Cutting a C₁₂H₁₀ cation with one square and one hexagon into fragments: lower bounds in the extended Hubbard model

The neutral parent is C₁₂H₁₀, with the SMILES C=Cc1ccc(C2=CC=C2)cc1. Its 12 carbons, numbered in that order, have one π orbital each, and the 13 bonds are 1–2–…–10, 11–12, 3–12, 6–11 and 7–10. The Hamiltonian is H = −t Σ hᵢⱼ + U Σ nᵢ↑nᵢ↓ + V Σ (nᵢ − 1)(nⱼ − 1), where hᵢⱼ = Σσ (c†ᵢσ cⱼσ + h.c.) hops along a bond. Here t = 1, U = 12 and V = 1.5 on the bonds, so energies are in units of t.

We bound E₀, the lowest energy of this finite lattice model with 11 π electrons, using interacting pieces of at most six atoms.

Bounds are rounded outwards (lower ones down, upper ones up). Gaps and percentages come from the printed numbers.

From above, the best determinant found, with Sᶻ = 3/2, gives −3.713 and a Lanczos vector of spin 1/2 over 731,808 determinants gives E₀ ≤ −5.082, with a hopping energy of −7.65. For a lower bound, put xᵢ = nᵢ − 1 and qᵢ = xᵢ²/2. Since Σxᵢ = −1, the on-site terms equal 12Σqᵢ − 6, and any multiple μ(Σxᵢ + 1) can be subtracted. If H is cut into pieces, E₀ is at least the sum of their lowest eigenvalues, each taken over all electron numbers N and spins S (Anderson's bound).

Start with the bonds. Each term is shared equally among those of the 13 pieces that contain it. Here μ = −5.4, which leaves a constant of −0.6. Like pieces share a row.

piece | how many | N, S | energy ≥
−h₁₂ + 12q₁ + 6q₂ + 5.4x₁ + 2.7x₂ + 1.5x₁x₂ | 1 | 1, 1/2 | −0.562
−h₂₃ + 6q₂ + 4q₃ + 2.7x₂ + 1.8x₃ + 1.5x₂x₃ | 7 | 2, 0 | −0.940
−h₄₅ + 6(q₄ + q₅) + 2.7(x₄ + x₅) + 1.5x₄x₅ | 4 | 2, 0 | −0.761
−h₆₇ + 4(q₆ + q₇) + 1.8(x₆ + x₇) + 1.5x₆x₇ | 1 | 2, 0 | −1.109

So E₀ ≥ −0.6 − 0.562 − 7×0.940 − 4×0.761 − 1.109 = −11.895. The pieces' ground states disagree: ⟨q₂⟩ is 0.093 in {2, 3} but 0.287 in {1, 2} (the symmetry-averaged trial state has 0.050). Moving a little of a term to the piece where it contributes the higher energy raises the sum.

The next table tunes the shares, then adds a free-electron piece that spans the whole graph (its minimum is −Σ|one-electron levels|), and then lets overlapping pieces trade terms Sᵢ·Sⱼ, xᵢxⱼ and longer hops that cancel in the sum. Each entry has its own tuned μ. A piece that lies inside a larger one is dropped. A linking piece is a bond that those rings miss, with its neighbours if that makes at most six.

pieces | how many | atoms in each | equal | tuned | free piece | trades | gap/hopping energy | seconds
bonds | 13 | 2 | −11.865 | −11.723 | −10.537 | −10.537 | 71% | 2.0
stars (an atom and its neighbours) | 11 | 3–4 | −7.512 | −6.697 | −6.697 | −6.660 | 21% | 3.8
connected triples | 17 | 3 | −8.271 | −7.489 | −7.489 | −7.457 | 31% | 4.1
squares and hexagons with linking pieces | 4 | 4–6 | −6.499 | −5.673 | −5.673 | −5.576 | 6.5% | 16
connected sets of four | 22 | 4 | −7.742 | −6.105 | −6.105 | −6.018 | 12% | 14
bonds with all their neighbours | 9 | 4–6 | −6.822 | −5.761 | −5.761 | −5.714 | 8.3% | 22

For the squares and hexagons with linking pieces, the three steps remove 58%, 0% and 7% of the equal shares' gap.

Here is a whole certificate on the squares and hexagons with linking pieces, with the shares from the column “tuned” rounded. Here μ = −4.4, which leaves a constant of −1.6. A piece's slack is its mean in the trial state less its bound.

piece | copies | N, S | energy ≥ | slack
−(h₁₂ + h₂₃) − 0.3(h₃₄ + h₃,₁₂) + 12(q₁ + q₂) + 7q₃ + 1.8(q₄ + q₁₂) + 4.4(x₁ + x₂) + 2.7x₃ + 0.65(x₄ + x₁₂) + 1.5(x₁x₂ + x₂x₃) + 0.75(x₃x₄ + x₃x₁₂) | 1 | 5, 1/2 | −0.815 | 0.129
−0.7(h₃₄ + h₃,₁₂) − (h₄₅ + h₁₁,₁₂) − 0.6(h₅₆ + h₆,₁₁) + 5q₃ + 10.2(q₄ + q₁₂) + 10.1(q₅ + q₁₁) + 4.15q₆ + 1.7x₃ + 3.75(x₄ + x₁₂) + 3.65(x₅ + x₁₁) + 1.4x₆ + 0.75(x₃x₄ + x₃x₁₂) + 1.5(x₄x₅ + x₁₁x₁₂) + 0.8(x₅x₆ + x₆x₁₁) | 1 | 6, 0 | −1.435 | 0.134
−0.4(h₅₆ + h₆,₁₁) − h₆₇ − 0.45(h₇₈ + h₇,₁₀) + 1.9(q₅ + q₁₁) + 7.85q₆ + 8.2q₇ + 2.4(q₈ + q₁₀) + 0.75(x₅ + x₈ + x₁₀ + x₁₁) + 3x₆ + 2.7x₇ + 0.7(x₅x₆ + x₆x₁₁) + 1.5x₆x₇ + 0.55(x₇x₈ + x₇x₁₀) | 1 | 5, 1/2 | −0.938 | 0.269
−0.55(h₇₈ + h₇,₁₀) − (h₈₉ + h₉,₁₀) + 3.8q₇ + 9.6(q₈ + q₁₀) + 12q₉ + 1.7x₇ + 3.65(x₈ + x₁₀) + 4.4x₉ + 0.95(x₇x₈ + x₇x₁₀) + 1.5(x₈x₉ + x₉x₁₀) | 1 | 3, 1/2 | −0.908 | 0.081

So E₀ ≥ −1.6 − 0.815 − 1.435 − 0.938 − 0.908 = −5.696. The slacks add up to 0.613, which is this certificate's gap up to rounding, and 44% of that lies in the piece on {5, 6, 7, 8, 10, 11}. The best entry in the table of all the cuts gives −5.576 ≤ E₀ ≤ −5.082.